Combining N-representability conditions on a budget: 10 electrons in 7 orbitals of the molecule CC(=O)NO

The molecule C₂H₅NO₂ (SMILES CC(=O)NO, with its heavy atoms numbered from the left). Bond lengths in Å: C2–O3 1.22; N–O5 1.40. We keep 10 electrons in 7 localized RHF/6-31G* orbitals, and freeze the other 30. Filled in the mean field: 1 = σ(N–O5), 2 = sp(O3), 3 = p(O5), 4 = π(C2–O3), 5 = p(N). Empty: 6 = π*(C2–O3), 7 = σ*(N–O5).

H = Σ h_pq E_pq + ½ Σ (pq|rs)(E_pq E_rs − δ_qr E_ps), where E_pq = a_p†a_q + b_p†b_q, and a and b annihilate up and down electrons. Our bounds are for this finite model, defined by these rounded integrals, with h_pq = h_qp, (pq|rs) = (qp|rs) = (rs|pq) and all others zero. Repulsion integrals under 6 were replaced by their mean field. All energies are in millihartree.
h11 = −4688, h22 = −4103, h33 = −3883, h44 = −3704, h55 = −3690, h66 = −3132, h77 = −3771, h12 = 7, h13 = 1, h15 = −41, h17 = 45, h27 = −14, h34 = −12, h35 = −126, h36 = −32, h45 = 6, h46 = 251, h56 = 146, h57 = −37, h67 = 9
(11|11) = 778, (11|22) = 206, (11|33) = 594, (11|44) = 232, (11|55) = 490, (11|66) = 303, (11|77) = 721, (22|22) = 869, (22|33) = 191, (22|44) = 618, (22|55) = 223, (22|66) = 422, (22|77) = 203, (33|33) = 780, (33|44) = 203, (33|55) = 318, (33|66) = 232, (33|77) = 585, (44|44) = 627, (44|55) = 270, (44|66) = 479, (44|77) = 231, (55|55) = 621, (55|66) = 386, (55|77) = 511, (66|66) = 530, (66|77) = 311, (77|77) = 726
(13|13) = 37, (15|15) = 25, (17|17) = 206, (24|24) = 75, (26|26) = 37, (36|36) = 6, (37|37) = 28, (45|45) = 9, (46|46) = 120, (56|56) = 70, (57|57) = 26, (67|67) = 6
(11|15) = 6, (11|17) = −24, (11|27) = −6, (11|35) = 18, (11|36) = 21, (11|45) = −7, (11|46) = 28, (11|56) = −88, (11|57) = 9, (22|17) = 8, (22|27) = 12, (22|34) = 8, (22|36) = −13, (22|45) = −33, (22|46) = −181, (22|56) = 55, (33|17) = −172, (33|35) = 6, (33|36) = 46, (33|46) = 10, (33|56) = −40, (33|57) = 7, (44|17) = 20, (44|27) = 7, (44|36) = −18, (44|45) = −14, (44|46) = −109, (44|56) = 65, (55|15) = 9, (55|17) = 132, (55|46) = 53, (55|56) = −102, (55|57) = 6, (66|17) = 55, (66|34) = −6, (66|35) = −7, (66|36) = −22, (66|45) = 16, (66|46) = 29, (66|56) = 49, (77|17) = −9, (77|27) = −6, (77|35) = 10, (77|36) = 23, (77|45) = −7, (77|46) = 32, (77|56) = −96, (77|57) = 7
(13|15) = 13, (13|37) = −28, (13|57) = 7, (13|67) = −6, (15|16) = −10, (15|57) = 24, (15|67) = −11, (16|57) = −10, (17|36) = −19, (17|46) = 15, (17|56) = −38, (24|25) = −11, (24|26) = −50, (25|26) = 8, (34|46) = −7, (36|56) = −7, (45|46) = 29, (45|56) = 13, (57|67) = −12

What is the best lower bound on the energy E of the lowest singlet that we can find, if the conditions that we add to P, Q and G may cost 1500 in all? The variational 2-RDM (two-electron reduced density matrix) lower bound, or bootstrap, is a semidefinite program. Its unknowns are the one- and two-body moments (expectation values), and it minimizes ⟨H⟩ under conditions that the true state meets. The moments that it finds, the minimizer, need not be those of any state. They can be taken real, and averaged over spin rotations. We start with the sum rules ⟨N⟩ = 10, ⟨E_pq N⟩ = 10⟨E_pq⟩ and ⟨S²⟩ = 0, and with ⟨O†O⟩ ≥ 0 for every O that removes two electrons (the P condition), adds two (Q) or moves one (G).

For orbital 1, say, α1 = a1†a1, β1 = b1†b1, α1′ = 1 − α1, n1 = E11, m1 = 2 − n1, S1 is its spin, and z1 and s1 project on zero and single occupation. A configuration lists the number of electrons in each orbital. The upper bound comes from a trial state, here the lowest singlet eigenvector, at −23419.012. Its main configurations, with their weights rounded down, are 2222200 96.6%, 2220220 1.2%, 0222202 1.1%, 2222020 0.29%, 2221210 0.16%, 1222111 0.15%. Numbers are computed in floating point unless they are called proved. Proved bounds are rounded outwards. Unproved energies and gains can be off by 1 in their last digit, as we round them so that they add up. Working uses the printed numbers, an expectation value given without working uses the unrounded moments, and a 0 may be a small number rounded.

P, Q and G give −23420.875, which leaves a gap of 1.863. We show a few of the moments, rounded, in units of 10⁻⁵. We mostly pick ones that differ a lot from the trial state's, or that a test below depends on.
moment | meaning | trial state | minimizer
z5 | p(N) empty | 343 | 513
m1n7 | holes in σ(N–O5) times electrons in σ*(N–O5) | 4892 | 5111
m5n7 | holes in p(N) times electrons in σ*(N–O5) | 332 | 1256
n6n7 | electrons in π*(C2–O3) times electrons in σ*(N–O5) | 333 | 1533
S5·S7 | spin correlation of p(N) and σ*(N–O5) | 37 | 104
E65² | a pair from p(N) to π*(C2–O3) | −10906 | −12337
E51E76 | electrons from σ(N–O5) to p(N) and from π*(C2–O3) to σ*(N–O5) | 1037 | 1538
Against the trial state, the minimizer changes the terms of H that move no electrons by +3.17. Among the others, it saves most on moving a pair from p(N) to π*(C2–O3) (−1.00), then a pair from p(N) to σ*(N–O5) (−0.71), then two electrons from σ(N–O5) and p(N) to π*(C2–O3) and σ*(N–O5) (−0.70).
With K = n6 + n7 electrons excited, ⟨K(K − 1)⟩/⟨K⟩ would be 1 for double excitations alone. It is 1.00 in the trial state and 1.32 in the minimizer, whose excitations come in larger bunches.

Erdahl's T1 condition is ⟨O†O + OO†⟩ ≥ 0 for any sum O of products of three annihilators. The three-body terms cancel. T2 is like T1, but for products of a creator followed by two annihilators. The negative eigenvalues of the whole T1 matrix, over spin orbitals, add up to −1918 in those units, with most weight on products of the orbitals 566 (18%), 157 (12%), 466 (11%) and 567 (11%). Those of T2 add up to −19811, led by 1†56 (5%), 4†57 (5%), 5†14 (5%) and 4†56 (4%).

To find the numbered tests, we scan thousands of simple inequalities at the minimizer, and pick a few that it breaks, favouring short ones with a large estimated gain.

(1) W = S1·S5 − 3 S5·S7 vanishes unless p(N) has an unpaired electron. If only orbital 1 has one too, W ≥ −¾, and if only 7 has, W ≥ −¾. If both have, W is −½ in the quartet and ½ ± ½√13 in the doublets. So, rounding down, W ≥ −(11/8) s5.
⟨(11/8) s5 + S1·S5 − 3 S5·S7⟩ = (11/8)(176) + (−109) − 3(104) = −179, which is impossible. The trial state gives 125.

(2) This tests the amplitude for moving two electrons from σ(N–O5) and π*(C2–O3) to p(N) and σ*(N–O5) with the T2 operators u = b5†a5b7, v = b1†a5b6 and w = b5†a1b6, writing (u,v) for ⟨u†v + vu†⟩.
(u,u) = ⟨α5β5′β7 + α5′β5β7′⟩ = ⟨α5′ − α5′β5′ − α5′β7 + β5′β7⟩ = 601 − 513 − 349 + 279 = 18
(v,v) = ⟨β1′α5β6 + β1α5′β6′⟩ = ⟨α5′ − β1′α5′ + β1′β6 − α5′β6⟩ = 601 − 172 + 146 − 536 = 39
(w,w) = ⟨α1β5′β6 + α1′β5β6′⟩ = ⟨α1′ − α1′β5′ − α1′β6 + β5′β6⟩ = 1325 − 172 − 179 + 599 = 1573
(u,v) = ⟨−b1†b7†b6b5⟩ = 0
(u,w) = ⟨a5†b7†b6a1⟩ = 322
(v,w) = ⟨−a5†b5†b1a1⟩ = −297
For O = 3u − 2v − w, (O,O) = 9(18) + 4(39) + 1573 − 12(0) − 6(322) + 4(−297) = −1229, which is impossible. The trial state gives 1204. Mixing in 1229/2433 ≈ 51% of the trial state would repair it, so alone it can close at most that much of the gap.

(3) X = α1′ + β6 − α7 takes integer values, so X(X − 1) ≥ 0.
⟨½X(X − 1)⟩ = ⟨α7 + α1′β6 − α1′α7 − β6α7⟩ = 1519 + 179 − 1324 − 432 = −58, which is impossible. The trial state gives 79.

(4) The spin of p(N) can't pair fully with σ(N–O5) and π*(C2–O3) at once. They have spin j ≤ 1, and its product with a spin ½ is at least −(j + 1)/2. So S5·(S1 + S6) ≥ −s5.
⟨s5 + S1·S5 + S5·S6⟩ = 176 + (−109) + (−94) = −27, which is impossible. The trial state gives 53.

Braces limit O to some orbitals. Three sets in braces give the orbitals for each of O's three factors. We can ask that a few orbitals have a positive reduced density matrix, with only the electron numbers and spins that the other orbitals can complete. Its higher moments are new unknowns, shared with any other condition on those orbitals.
A condition's cost is its number of Lagrange multipliers: one for an equation or inequality, and r(r + 1)/2 for each spin block with r rows, which makes 3724 for P, Q and G. Its least eigenvalue is that of its matrix at the current minimizer, in the moments' units, with a row for each distinct product of operators. Its gain is the rise in the bound when we add it and solve again. A density matrix has a row for each allowed state. Higher moments are chosen to make the least eigenvalue as large as possible, even where kept conditions share them.
These are the candidates, each tried on its own. Some come from the tests. The others are of types drawn at random, with any orbitals picked from many choices for a large estimated gain, at this minimizer or at the one with another candidate added.
condition | cost | least eigenvalue | gain
(a) (2) alone | 1 | – | 0.151
(b) (1) for every choice of orbitals | 210 | – | 0.042
(c) T1 on {2,4,5,6} | 220 | −140 | 0.281
(d) density matrices of {1,5,7}, {3,5,6} and {5,6,7} | 273 | −24 | 0.882
(e) T2 on {1,5}†{6,7}{1,3,5} | 378 | −150 | 0.526
(f) T2 on {1,5,6}†{1,5}{6,7} | 378 | −147 | 0.587
(g) T2 on {4,5,7} | 423 | −153 | 0.141
(h) density matrix of {1,5,6,7} | 507 | −18 | 1.293

Do the gains add? We try some pairs.
conditions | cost | sum of their gains | gain together
(a) and (c) | 221 | 0.432 | 0.353
(a) and (f) | 379 | 0.738 | 0.587
(b) and (d) | 483 | 0.924 | 0.883
(b) and (e) | 588 | 0.568 | 0.526
(c) and (d) | 493 | 1.163 | 0.968
(c) and (f) | 598 | 0.868 | 0.723
(c) and (g) | 643 | 0.422 | 0.352
(c) and (h) | 727 | 1.574 | 1.297
(d) and (g) | 696 | 1.023 | 0.882
(e) and (h) | 885 | 1.819 | 1.293
(f) and (h) | 885 | 1.880 | 1.293
(g) and (h) | 930 | 1.434 | 1.293
Of these pairs, (f) and (h) overlap most, by 0.587. No pair gains much more than its parts.

These are all the combinations that fit the budget and leave no room for another candidate.
conditions | cost | sum of their gains | gain together
(a), (b), (c), (d), (e) and (f) | 1460 | 2.469 | 1.040
(a), (b), (c), (d) and (g) | 1127 | 1.497 | 0.968
(a), (b), (c), (d) and (h) | 1211 | 2.649 | 1.363
(a), (b), (c), (e) and (g) | 1232 | 1.141 | 0.748
(a), (b), (c), (e) and (h) | 1316 | 2.293 | 1.297
(a), (b), (c), (f) and (g) | 1232 | 1.202 | 0.723
(a), (b), (c), (f) and (h) | 1316 | 2.354 | 1.297
(a), (b), (c), (g) and (h) | 1361 | 1.908 | 1.297
(a), (b), (d), (e) and (g) | 1285 | 1.742 | 0.936
(a), (b), (d), (e) and (h) | 1369 | 2.894 | 1.339
(a), (b), (d), (f) and (g) | 1285 | 1.803 | 0.969
(a), (b), (d), (f) and (h) | 1369 | 2.955 | 1.339
(a), (b), (d), (g) and (h) | 1414 | 2.509 | 1.339
(a), (b), (e), (f) and (g) | 1390 | 1.447 | 0.605
(a), (b), (e), (f) and (h) | 1474 | 2.599 | 1.293
(a), (c), (d), (e) and (g) | 1295 | 1.981 | 1.034
(a), (c), (d), (e) and (h) | 1379 | 3.133 | 1.363
(a), (c), (d), (f) and (g) | 1295 | 2.042 | 1.033
(a), (c), (d), (f) and (h) | 1379 | 3.194 | 1.363
(a), (c), (d), (g) and (h) | 1424 | 2.748 | 1.363
(a), (c), (e), (f) and (g) | 1400 | 1.686 | 0.754
(a), (c), (e), (f) and (h) | 1484 | 2.838 | 1.297
(a), (d), (e), (f) and (g) | 1453 | 2.287 | 0.969
(a), (e), (g) and (h) | 1309 | 2.111 | 1.293
(a), (f), (g) and (h) | 1309 | 2.172 | 1.293
We keep (a), (b), (c), (d) and (h). Adding up the separate gains would have chosen (a), (c), (d), (f) and (h), and lost 0.000.

The gap is now 0.500. What is still wrong with the minimizer? The unit is now 10⁻⁴.
moment | meaning | trial state | minimizer
n7 | electrons in σ*(N–O5) | 272 | 286
m3n6 | holes in p(O5) times electrons in π*(C2–O3) | 14 | 31
m4n7 | holes in π(C2–O3) times electrons in σ*(N–O5) | 11 | 26
n6n7 | electrons in π*(C2–O3) times electrons in σ*(N–O5) | 33 | 62
E71E65 | electrons from σ(N–O5) to σ*(N–O5) and from p(N) to π*(C2–O3) | 685 | 719
Against the trial state, the minimizer changes the terms of H that move no electrons by +1.49. Among the others, it saves most on moving two electrons from σ(N–O5) and p(N) to π*(C2–O3) and σ*(N–O5) (−0.25), then an electron from σ(N–O5) to σ*(N–O5) (−0.23), then an electron from p(N) to π*(C2–O3) (−0.20).

The negative eigenvalues of T1 add up to −33, led by 466 (30%), 566 (19%), 366 (17%) and 177 (10%). Those of T2 add up to −344, led by 5†46 (4%), 3†46 (4%), 3†14 (4%) and 4†57 (3%).

T2′ extends T2 by letting each of its two squares add its own single annihilators, on any of the same orbitals, to O.
Leaving out each addition in turn would lose 0.000, 0.000, 0.024, 0.066 and 0.395. So (1) for every choice of orbitals, for one, could now be dropped. For comparison, P, Q and G would leave 0.649 with all of T1 at a cost of 6958, or 0.020 with all of T2′ at a cost of 74781.

For the conditions that we kept, the Lagrange multipliers write H as a constant plus terms with nonnegative expectation values (a sum-of-squares certificate, too long to print). Rounding them and the trial state, checking in exact arithmetic and rounding the result outwards proves −23419.513 ≤ E ≤ −23419.011.
Evaluating the certificate in the trial state shows where the remaining gap is, rounded so as to add up: 0.075 in P, 0.044 in Q, 0.225 in G, 0.064 in T1 on {2,4,5,6}, 0.042 in the density matrices of {1,5,7}, {3,5,6} and {5,6,7} and 0.050 in the density matrix of {1,5,6,7}. The other conditions have under 0.001 each.